Weighted cluster bounds for the t–Jz model on a chain with four-rings and five sites per cell at n = 4/5

Spin-½ electrons move on an infinite one-dimensional lattice with sites A, B, C, D and E in each cell, and the operators c are projected so that no site is doubly occupied. Each cell's bonds, with the far end's cell offset in brackets, are of two types:
  α: A–B, A–E, B–D, D–E
  β: B–C, C–E, B–C(1), E–C(1)
Coordination numbers are 2 for A and D, and 4 for B, C and E.

  H = Σ_bonds [−t T_ij + Jz(Sᶻ_i Sᶻ_j − (1/4) n_i n_j)],

with T_ij = Σ_σ (c†_iσ c_jσ + h.c.), n_i = n_i↑ + n_i↓ and S_i the spin at i. Here t = 1 and Jz = 0.4. There are n = 4/5 electrons per site, or 4 per cell, with any magnetization, and e is the ground-state energy per site. How well do clusters of 2 to 10 sites bound e from below?

Bounds are rounded outwards (lower ones down, upper ones up), and levels are rounded down unless marked “about”. Unless stated otherwise, gaps and percentages come from the printed numbers.

Single bonds. Sharing each site's terms equally among its bonds writes H − μ Σ n_i, with μ = 3, as a sum of two-site operators h.
  α, 4 per cell (1 = A, 2 = B): h = −T_12 + 0.4 Sᶻ_1 Sᶻ_2 − 0.1 n_1 n_2 − 1.5 n_1 − 0.75 n_2. With N = 0 to 2 electrons the lowest levels are 0, −1.125 − 0.125√73 ≥ −2.1931 and −2.45.
  β, 4 per cell (1 = B, 2 = C): h = −T_12 + 0.4 Sᶻ_1 Sᶻ_2 − 0.1 n_1 n_2 − 0.75(n_1 + n_2). The levels are 0, −1.75 and −1.7.
A cell has ⟨Σ n_i⟩ = 4, so e ≥ [4 × (−2.45) + 4 × (−1.75) + 3 × 4]/5 = −0.9600.

Upper bounds come from trial states. Uncorrelated sites, filled at random, have energy −0.1024. A Fermi sea with one fixed spin direction on each site (a net spin of 0.40 per site) gives e ≤ −0.6503. Matrix-product states of bond dimension 16, 40 and 100 give e ≤ −0.6655, −0.6674 and −0.6676. A gap is the distance from a lower bound to −0.6676, relative to the energy −0.1024 + 0.6676 = 0.5652 gained over the uncorrelated sites.

Anderson's clusters. Averaging a ground state over the lattice's symmetries keeps its energy and gives equivalent terms equal means. The equivalent sites are A ~ D and B ~ E. So if a cluster operator h has the same total coefficient, for each type of term, as one cell of H − μ Σ n_i, then 5e − 4μ = ⟨h⟩, which is at least the lowest level λ of h over all sectors of particle number and Sᶻ. Each bound has its own best μ, and a cluster's means refer to a mixture of the lowest states of h with the right density. The table gives the lower bound on e when each total is shared equally, and when the shares are optimized. Sites are named by position, so B1 is site B of cell 1.
row | sites | shape | bonds | largest sector | equal weights | optimized | gap | seconds
(a) | A0 B0 C0 | path | 1α 1β | 6 | −0.8674 | −0.8674 | 35% | <0.1
(b) | A0 B0 C0 E0 | 4-ring | 2α 2β | 12 | −0.8211 | −0.8211 | 27% | <0.1
(c) | A0 B0 C0 D0 E0 | three 4-rings | 4α 2β | 30 | −0.8107 | −0.8107 | 25% | <0.1
(d) | A0 B0 C0 D0 E0 C1 | six 4-rings | 4α 4β | 90 | −0.7083 | −0.7083 | 7.2% | <0.1
(e) | A0 B0 C0 D0 E0 B1 C1 | six 4-rings, one dangling site | 4α 5β | 210 | −0.6994 | −0.6872 | 3.5% | 0.4
(f) | A0 B0 D0 E0 A1 B1 C1 E1 | four 4-rings | 6α 4β | 560 | −0.7171 | −0.7119 | 7.8% | 1
(g) | A0 B0 C0 D0 E0 B1 C1 E1 | six 4-rings, two dangling sites | 4α 6β | 560 | −0.7196 | −0.6833 | 2.8% | 2
(h) | A0 B0 D0 E0 A1 B1 C1 D1 E1 | six 4-rings | 8α 4β | 1680 | −0.7035 | −0.7035 | 6.4% | 1
(i) | A0 B0 C0 D0 E0 A1 B1 C1 E1 | seven 4-rings | 6α 6β | 1680 | −0.7149 | −0.6828 | 2.7% | 4
(j) | A0 B0 C0 D0 E0 A1 B1 C1 D1 E1 | nine 4-rings | 8α 6β | 4200 | −0.7100 | −0.6826 | 2.7% | 12
With equal weights (f), (g), (h), (i) and (j) each lose to some smaller cluster. Optimized, (e) with 7 sites beats every equal-weight row.

Number the sites as listed, from 1. Row (i) has bonds α 12 15 24 45 67 69, β 23 28 35 58 78 89. In its certificate, at μ = 0.795, h is the sum over rows of the coefficient times the average of the operators.
operators | equal share | mean at equal shares (uncertified) | optimized coefficient, rounded
T_ij on α bonds, total −4:
  T_12, T_15, T_24, T_45 | 2/3 | 0.33 | −3.774
  T_67, T_69 | 1/3 | 0.43 | −0.226
T_ij on β bonds, total −4:
  T_23, T_35 | 1/3 | 0.39 | −1.156
  T_28, T_58 | 1/3 | 0.29 | −2.01
  T_78, T_89 | 1/3 | 0.44 | −0.834
Sᶻ_i Sᶻ_j on α bonds, total 1.6:
  Sᶻ_1 Sᶻ_2, Sᶻ_1 Sᶻ_5, Sᶻ_2 Sᶻ_4, Sᶻ_4 Sᶻ_5 | 2/3 | −0.06 | 1.6
  Sᶻ_6 Sᶻ_7, Sᶻ_6 Sᶻ_9 | 1/3 | −0.08 | 0
n_i n_j on α bonds, total −0.4:
  n_1 n_2, n_1 n_5, n_2 n_4, n_4 n_5 | 2/3 | 0.64 | 0.312
  n_6 n_7, n_6 n_9 | 1/3 | 0.56 | −0.712
Sᶻ_i Sᶻ_j on β bonds, total 1.6:
  Sᶻ_2 Sᶻ_3, Sᶻ_3 Sᶻ_5 | 1/3 | −0.05 | 0.684
  Sᶻ_2 Sᶻ_8, Sᶻ_5 Sᶻ_8 | 1/3 | −0.02 | 0.859
  Sᶻ_7 Sᶻ_8, Sᶻ_8 Sᶻ_9 | 1/3 | −0.04 | 0.057
n_i n_j on β bonds, total −0.4:
  n_2 n_3, n_3 n_5 | 1/3 | 0.59 | 0.342
  n_2 n_8, n_5 n_8 | 1/3 | 0.52 | −0.21
  n_7 n_8, n_8 n_9 | 1/3 | 0.49 | −0.532
n_i on A and D, total −1.59:
  n_1, n_4 | 2/3 | 0.88 | −2.009
  n_6 | 1/3 | 0.80 | 0.419
n_i on B and E, total −1.59:
  n_2, n_5 | 1/2 | 0.76 | −2.108
  n_7, n_9 | 1/2 | 0.76 | 0.518
n_i on C, total −0.795:
  n_3 | 1/2 | 0.83 | −0.369
  n_8 | 1/2 | 0.71 | −0.426
With 0, 1, 2, … electrons the lowest levels are about 0.00, −3.43, −5.78, −6.30, −6.594, −6.586, −6.594, −6.594, −6.594, −5.58. The proved minimum gives e ≥ [−6.5939 + 0.795 × 4]/5 ≥ −0.6828. Equal weights let ⟨T_78⟩ exceed ⟨T_28⟩ by 0.15, and the optimum brings both to about 0.35.

Reweighting (i) gains 0.0321, or 68% of its gap at equal weights. By the unrounded bounds of separate runs, reweighting only T_ij gives 43% of that gain, only n_i gives 29%, only n_i n_j gives 19% and only Sᶻ_i Sᶻ_j gives 5%. Reweighting all but T_ij gives 84%, all but n_i gives 99%, all but n_i n_j gives 99% and all but Sᶻ_i Sᶻ_j gives 79%.

The gap 0.0152 of (i) splits among the terms of H by the difference of their uncertified means:
term | coefficient per site | mean in the bound | in the best trial state | part of the gap
T_ij on α bonds | −0.8 | 0.3570 | 0.3814 | −0.0195
T_ij on β bonds | −0.8 | 0.3469 | 0.3054 | 0.0332
Sᶻ_i Sᶻ_j on α bonds | 0.32 | −0.0485 | −0.0449 | 0.0012
n_i n_j on α bonds | −0.08 | 0.6192 | 0.6021 | 0.0014
Sᶻ_i Sᶻ_j on β bonds | 0.32 | −0.0330 | −0.0284 | 0.0015
n_i n_j on β bonds | −0.08 | 0.5500 | 0.5819 | −0.0026

Result: −0.6826 ≤ e ≤ −0.6676, a gap of 2.7%. The lower bound comes from row (j), by a separate certificate that is not shown. The best mean-field energy found, −0.6503, is too high by 0.0173 to 0.0323.